²⁹Si in Elliott's model with pairing: Casimir bounds

²⁹Si is modelled as six protons and seven neutrons in the sd shell, a finite basis of six oscillator orbitals, outside ¹⁶O. In MeV,
H = −0.02 Q·Q − 0.4 P,
where Q = Σ √(16π/5) r²Y₂ is Elliott's quadrupole operator within the shell (oscillator length 1), and P is isovector pairing, which has the eigenvalue 6 on one fully coherent L = S = 0 pair. Bound the ground-state energy E.

After allowing for any numerical error, bounds are rounded outwards (lower ones down, upper ones up). Gaps come from the printed numbers.

E is at least the sum of the terms' separate minima, which group theory bounds. Q·Q = 4C − 3L(L + 1) ≤ 4C, with the SU(3) Casimir C = λ² + μ² + λμ + 3λ + 3μ. The orbital symmetry is a Young diagram of 13 boxes, with at most four columns (for the four spin–isospin states). Its greatest C comes from giving its rows to orbitals (n_z, n_x, n_y) in an extreme order, with λ = Σ(n_z − n_x) and μ = Σ(n_x − n_y). For [4 4 4 1],
4·(2,0,0) + 4·(1,1,0) + 4·(0,2,0) + (1,0,1) = (13, 12, 1), so (λ, μ) = (1, 11) and C = 169.
Another order gives 4·(2,0,0) + 4·(1,1,0) + 4·(1,0,1) + (0,2,0) = (16, 6, 4), so (λ, μ) = (10, 2) and C = 160.
The best eight of the 16 diagrams are:
diagram | quanta | (λ, μ) | C | −0.08 C
[4 4 4 1] | (13, 12, 1) | (1, 11) | 169 | −13.52
[4 4 3 2] | 4·(2,0,0) + 4·(1,1,0) + 3·(0,2,0) + 2·(1,0,1) = (14, 10, 2) | (4, 8) | 148 | −11.84
[4 4 3 1 1] | 4·(2,0,0) + 4·(1,1,0) + 3·(0,2,0) + (1,0,1) + (0,1,1) = (13, 11, 2) | (2, 9) | 136 | −10.88
[4 3 3 3] | 4·(2,0,0) + 3·(1,1,0) + 3·(1,0,1) + 3·(0,2,0) = (14, 9, 3) | (5, 6) | 124 | −9.92
[4 4 2 2 1] | 4·(2,0,0) + 4·(1,1,0) + 2·(1,0,1) + 2·(0,2,0) + (0,1,1) = (14, 9, 3) | (5, 6) | 124 | −9.92
[4 3 3 2 1] | 4·(2,0,0) + 3·(1,1,0) + 3·(0,2,0) + 2·(1,0,1) + (0,1,1) = (13, 10, 3) | (3, 7) | 109 | −8.72
[4 4 2 1 1 1] | 4·(2,0,0) + 4·(1,1,0) + 2·(1,0,1) + (0,2,0) + (0,1,1) + (0,0,2) = (14, 7, 5) | (7, 2) | 94 | −7.52
[4 3 3 1 1 1] | 4·(2,0,0) + 3·(1,1,0) + 3·(1,0,1) + (0,2,0) + (0,1,1) + (0,0,2) = (14, 6, 6) | (8, 0) | 88 | −7.04

The SO(5) quasi-spin Casimir gives P = (13 − v)(17 − v)/8 + [t(t + 1) − T(T + 1)]/2, when v nucleons of isospin t are unpaired. For T ≥ 1/2, its greatest values are 24 at (v, t, T) = (1, 1/2, 1/2), 45/2 at (1, 1/2, 3/2), 20 at (1, 1/2, 5/2), 19 at (3, 3/2, 1/2) and 35/2 at (3, 1/2, 1/2). Together, E ≥ −13.52 − 0.4·24 = −23.12 MeV.

The density-matrix conditions DQG (⟨O†O⟩ ≥ 0 for O quadratic in the nucleon operators) and T1, T2 (⟨O†O + OO†⟩ ≥ 0 for cubic O), averaged over isospin with ⟨T²⟩ ≥ 3/4, treat the terms together. The caps Q·Q ≤ 676 and P ≤ 24 can be added to them. Gaps to the best upper bound are shares of the quadrupole energy's cap, 13.52 MeV, and the relaxations' means are uncertified.
method | bound | gap | ⟨Q·Q⟩ | ⟨P⟩ | time
separate minima | ≥ −23.12 | 30% | – | – | –
DQG | ≥ −30.34 | 84% | 982.89 | 26.69 | 60 ms
DQG, caps | ≥ −23.12 | 30% | 676.00 | 24.00 | 60 ms
DQG, T1, T2 | ≥ −21.76 | 20% | 644.83 | 22.16 | 0.7 s
DQG, T1, T2, caps | ≥ −21.76 | 20% | 644.83 | 22.16 | 0.7 s
Hartree–Fock | ≤ −15.70 | – | 605.34 | 9.00 | 0.1 s
diagonalization | ≤ −19.02 | – | 564.70 | 19.34 | 7 s

The DQG optimum exceeds Q·Q's cap by 306.89 and P's cap by 2.69. Adding one cap alone raises its bound to −24.43 for Q·Q and −29.81 for P. With T1 and T2, the caps add nothing to these digits. In the best trial state, the terms fall short of their caps by 0.02·(676 − 564.70) ≈ 2.23 MeV (Q·Q) and 0.4·(24 − 19.34) ≈ 1.86 MeV (P). In all, −21.76 ≤ E ≤ −19.02 MeV, with the lower bound from the row for DQG, T1 and T2, whose own certificate isn't printed. Since no other term can pass its cap, the ground state has ⟨Q·Q⟩ ≥ (19.02 − 0.4·24)/0.02 ≥ 471.